Testing seven moments of three qubits

X, Y, Z are Pauli matrices. Does any state have these means?
  (a) ⟨Z₁⟩ = −0.2, ⟨Z₂⟩ = −0.4, ⟨Z₃⟩ = −0.4, ⟨X₂Z₃⟩ = −0.2, ⟨Z₁X₂⟩ = −0.4, ⟨Z₁Z₃⟩ = 0.4, ⟨Z₁X₂Z₃⟩ = 0.2
  (b) ⟨Z₁⟩ = −0.9, ⟨Z₂⟩ = −0.6, ⟨Z₃⟩ = −0.6, ⟨X₂Z₃⟩ = −0.7, ⟨Z₁X₂⟩ = −0.2, ⟨Z₁Z₃⟩ = 0.2, ⟨Z₁X₂Z₃⟩ = 0.5
  (c) ⟨Z₁⟩ = −0.4, ⟨Z₂⟩ = −0.1, ⟨Z₃⟩ = −0.6, ⟨X₂Z₃⟩ = 0.1, ⟨Z₁X₂⟩ = 0, ⟨Z₁Z₃⟩ = −0.3, ⟨Z₁X₂Z₃⟩ = 0.5
  (d) ⟨Z₁⟩ = −0.9, ⟨Z₂⟩ = 0.6, ⟨Z₃⟩ = 0.8, ⟨X₂Z₃⟩ = 0.5, ⟨Z₁X₂⟩ = −0.6, ⟨Z₁Z₃⟩ = −1, ⟨Z₁X₂Z₃⟩ = −0.3

(a) For A = x₁ + x₂·Z₁ + x₃·Z₁Z₃ + x₄·X₂Z₃ + x₅·iY₂Z₃ with real x, every state has ⟨A†A⟩ = xᵀMx ≥ 0. Here Mᵢⱼ is the real part of ⟨Oᵢ†Oⱼ⟩, for the operators O in A:
  M₁₁ = 1; M₁₂ = ⟨Z₁⟩; M₁₃ = ⟨Z₁Z₃⟩; M₁₄ = ⟨X₂Z₃⟩; M₁₅ = 0
  M₂₂ = 1; M₂₃ = ⟨Z₃⟩; M₂₄ = ⟨Z₁X₂Z₃⟩; M₂₅ = 0
  M₃₃ = 1; M₃₄ = ⟨Z₁X₂⟩; M₃₅ = 0
  M₄₄ = 1; M₄₅ = −⟨Z₂⟩
  M₅₅ = 1
With the given numbers, M = [[1, −0.2, 0.4, −0.2, 0], [−0.2, 1, −0.4, 0.2, 0], [0.4, −0.4, 1, −0.4, 0], [−0.2, 0.2, −0.4, 1, 0.4], [0, 0, 0, 0.4, 1]]. No principal 2 × 2 minor is negative. Completing squares,
  5xᵀMx = (1/5)(2x₄ + 5x₅)² + (1/5)(5x₁ − x₂ + 2x₃ − x₄)² + (4/25)(x₂ − 2x₃ + 5x₄)² + (4/725)(29x₂ − 8x₃)² + (93/29)x₃².

No square has a negative coefficient, which proves nothing by itself. But the means are those of 2|↑↑↓⟩ − 2|↑↓↑⟩ − |↓↑↑⟩ − |↓↑↓⟩ − |↓↓↑⟩ − 3|↓↓↓⟩ (with Z = 1 on ↑), of squared norm 20.

(b) With the given numbers, M = [[1, −0.9, 0.2, −0.7, 0], [−0.9, 1, −0.6, 0.5, 0], [0.2, −0.6, 1, −0.2, 0], [−0.7, 0.5, −0.2, 1, 0.6], [0, 0, 0, 0.6, 1]]. Completing squares,
  10xᵀMx = (2/5)(3x₄ + 5x₅)² + (2/5)(x₁ − 3x₂ + 5x₃ − x₄)² + (3/80)(16x₁ − 13x₂ − 11x₄)² + (1/16)(x₂ − 25x₄)² − (188/5)x₄².

The squared forms are independent, so a negative coefficient makes xᵀMx negative for some x, and no state has these means. For example, A = 2 + 2Z₁ + Z₁Z₃ + X₂Z₃ − iY₂Z₃ demands 11 + 8⟨Z₁⟩ + 4⟨Z₁Z₃⟩ + 4⟨X₂Z₃⟩ + 4⟨Z₃⟩ + 4⟨Z₁X₂Z₃⟩ + 2⟨Z₁X₂⟩ + 2⟨Z₂⟩ ≥ 0, but 11 + 8·(−0.9) + 4·0.2 + 4·(−0.7) + 4·(−0.6) + 4·0.5 + 2·(−0.2) + 2·(−0.6) = −0.2.

(c) With the given numbers, M = [[1, −0.4, −0.3, 0.1, 0], [−0.4, 1, −0.6, 0.5, 0], [−0.3, −0.6, 1, 0, 0], [0.1, 0.5, 0, 1, 0.1], [0, 0, 0, 0.1, 1]]. Completing squares,
  10xᵀMx = (1/10)(x₄ + 10x₅)² + (1/10)(−3x₁ − 6x₂ + 10x₃)² + (1/160)(−29x₁ + 32x₂ + 25x₄)² + (3/1312)(41x₁ + 59x₄)² − (403/205)x₄².

No state has these means: A = 2 + 3Z₁ + 2Z₁Z₃ − 2X₂Z₃ demands 21 + 12⟨Z₁⟩ + 8⟨Z₁Z₃⟩ − 8⟨X₂Z₃⟩ + 12⟨Z₃⟩ − 12⟨Z₁X₂Z₃⟩ − 8⟨Z₁X₂⟩ ≥ 0, but 21 + 12·(−0.4) + 8·(−0.3) − 8·0.1 + 12·(−0.6) − 12·0.5 = −0.2.

(d) With the given numbers, M = [[1, −0.9, −1, 0.5, 0], [−0.9, 1, 0.8, −0.3, 0], [−1, 0.8, 1, −0.6, 0], [0.5, −0.3, −0.6, 1, −0.6], [0, 0, 0, −0.6, 1]]. Completing squares,
  10xᵀMx = (2/5)(−3x₄ + 5x₅)² + (2/5)(−5x₁ + 4x₂ + 5x₃ − 3x₄)² + (1/70)(−5x₁ + 9x₂ + 14x₄)² + (1/11970)(−25x₁ + 171x₂)² − (70/171)x₁².

No state has these means: A = 4 + Z₁ + 4Z₁Z₃ + X₂Z₃ demands 34 + 8⟨Z₁⟩ + 32⟨Z₁Z₃⟩ + 8⟨X₂Z₃⟩ + 8⟨Z₃⟩ + 2⟨Z₁X₂Z₃⟩ + 8⟨Z₁X₂⟩ ≥ 0, but 34 + 8·(−0.9) + 32·(−1) + 8·0.5 + 8·0.8 + 2·(−0.3) + 8·(−0.6) = −0.2.